Extended Bose–Hubbard model on the breathing pyrochlore lattice at filling 1/2

Each site of the infinite breathing pyrochlore lattice (up and down tetrahedra share corners) holds any number of bosons, n = b†b. A site has 3 up bonds and 3 down bonds.
H = −Σ_up K_ij − 3 Σ_down K_ij + (3/2) Σ_up n_i n_j + (9/2) Σ_down n_i n_j + Σ u_i, with K_ij = b_i†b_j + h.c. and u = 20n(n − 1).
Bound e, the lowest energy per site at mean density ⟨n⟩ = 1/2.

Bounds and percentage ranges are rounded outwards (lower ends down, upper ends up). Gaps and other percentages come from the printed numbers.

Anderson's bound writes H as a sum of overlapping cluster Hamiltonians h, each at least its lowest level. Single bonds need no chemical potential here. Each h conserves N = Σ n, so small N can be diagonalized (levels at or near the minimum are rounded down, to certified floors). For the tail of large N, h is bounded by a sum of one-site floors, since ±K_ij ≤ n_i + n_j, and n_i n_j ≥ 0.
An up bond has h = −K₁₂ + (3/2)n₁n₂ + (1/12)(u₁ + u₂). On |1, 1⟩, |2, 0⟩ (symmetrized) it is [3/2, −2; −2, 10/3]. For N = 0…2 the lowest levels are 0, −1.0001, 0.217. For whole n the floor is (5/3)n² − (8/3)n ≥ 2n − 3 on each end, so h ≥ 2N − 6, which is at least 0 from N = 3 on.
A down bond has 3 times the h of an up bond.
So e ≥ 3/2 × (−1.0001) + 3/2 × (−3.0003) ≥ −6.001.

For the star of bonds around a site, let h be 0.57u − 2.22n at the centre, plus the mean of 0.1u − 0.72n − 1.5K + 2.25n n_centre over its 3 up neighbours, plus the mean of 0.33u − 1.6n − 4.5K + 6.75n n_centre over its 3 down neighbours. For N = 0…7 the lowest levels are 0, −4.233, −4.796, −4.9806, −4.9811, −4.817, −4.409, −3.453, and none is below −2.238 from there to N = 14. For whole n the floor is 11.4n² − 19.62n ≥ 3n − 11.22 on the centre, (2/3)n² − (211/150)n ≥ 3n − 7.22 on each of 3 tips and 2.2n² − (127/30)n ≥ 3n − 17/3 on each of 3 tips, so h ≥ 3N − 49.88, which is at least −4.88 from N = 15 on. The stars add up to H with u replaced by u − 4.54n, so e ≥ 2.27 − 4.9811 ≥ −2.712.

Trial states bound e from above. The best Gutzwiller product of one-site states that was found has probabilities P(0), P(1), … ≈ 0.520, 0.461, 0.019, <0.001, … with |⟨b⟩| = 0.63. From its unrounded amplitudes, on-site energy 0.7917, neighbours' interaction 2.25 and hopping −4.7005 give e ≤ −1.658. Products of clusters of 2 sites, holding 1/3 of the down bonds, give −1.808. Those of 3 sites, holding 1/6 of the up bonds and 1/2 of the down bonds, give −1.914. Those of 4 sites, holding all the down bonds, give −2.252.

In the table, a cluster's bonds first have equal weights within a class, each with its share of its ends. Then each u, n, K_ij and n_i n_j gets its own weight. The chemical potential is optimized for every entry. Sectors up to the listed N are certified one by one, on symmetric states, which hold the lowest level by Perron–Frobenius. A double star is a bond and every bond that touches it. A star's rim is the bonds among its tips. 'With all neighbours' adds every adjacent site, and all bonds among them. A 4-clique is four mutually bonded sites. An asterisk means that the tail's floor is reached, so a higher N could do better. Gaps from the reweighted bounds to −2.252 are relative to T = 4.79, the size of the hopping energy in the cluster product.
clusters | sites | N ≤ | states in the largest sector | e ≥ (equal) | e ≥ (reweighted) | gap | seconds
bonds | 2, 2 | 24 | 13 | −6.001 | −6.001 | 78% | 0.1
triangles | 3, 3 | 5 | 5 | −3.482 | −3.482 | 26% | 0.05
4-cliques | 4, 4 | 6 | 9 | −3.396 | −3.396 | 24% | 0.06
stars | 7 | 15 | 3517 | −2.748 | −2.711 | 9.6% | 2
stars with their rims | 7 | 15 | 3517 | −2.894 | −2.659 | 8.5% | 2
double stars | 10, 10 | 17 | 74047 | −3.244* | −2.611* | 7.5% | 100
bonds with all neighbours | 10, 10 | 14 | 22913 | −3.326* | −2.627* | 7.8% | 35

For the double stars, leaving the weights of n, of u or of the bonds unoptimized gives −2.637, −2.706 or −2.678. With all weights free, also making equivalent sites agree on every P(n) up to n = 4 gives −2.602. Thus −2.602 ≤ e ≤ −2.252, and the Gutzwiller bound is too high by 12% to 20% of T.

With the hopping scaled by s, using reweighted stars with their rims:
s | e ≥ | Gutzwiller e ≤ | its largest |⟨b⟩|
1/4 | 0.768 | 1.443 | 0.54
1/2 | −0.264 | 0.516 | 0.57
3/4 | −1.422 | −0.524 | 0.60
5/4 | −3.951 | −2.867 | 0.64
3/2 | −5.284 | −4.132 | 0.66
2 | −8.032 | −6.776 | 0.67
As e is concave in s, the true hopping energy at s = 1 is at least (−8.032 + 2.252)/1 = −5.78 and at most (−2.252 − 0.768)/0.75 < −4.026.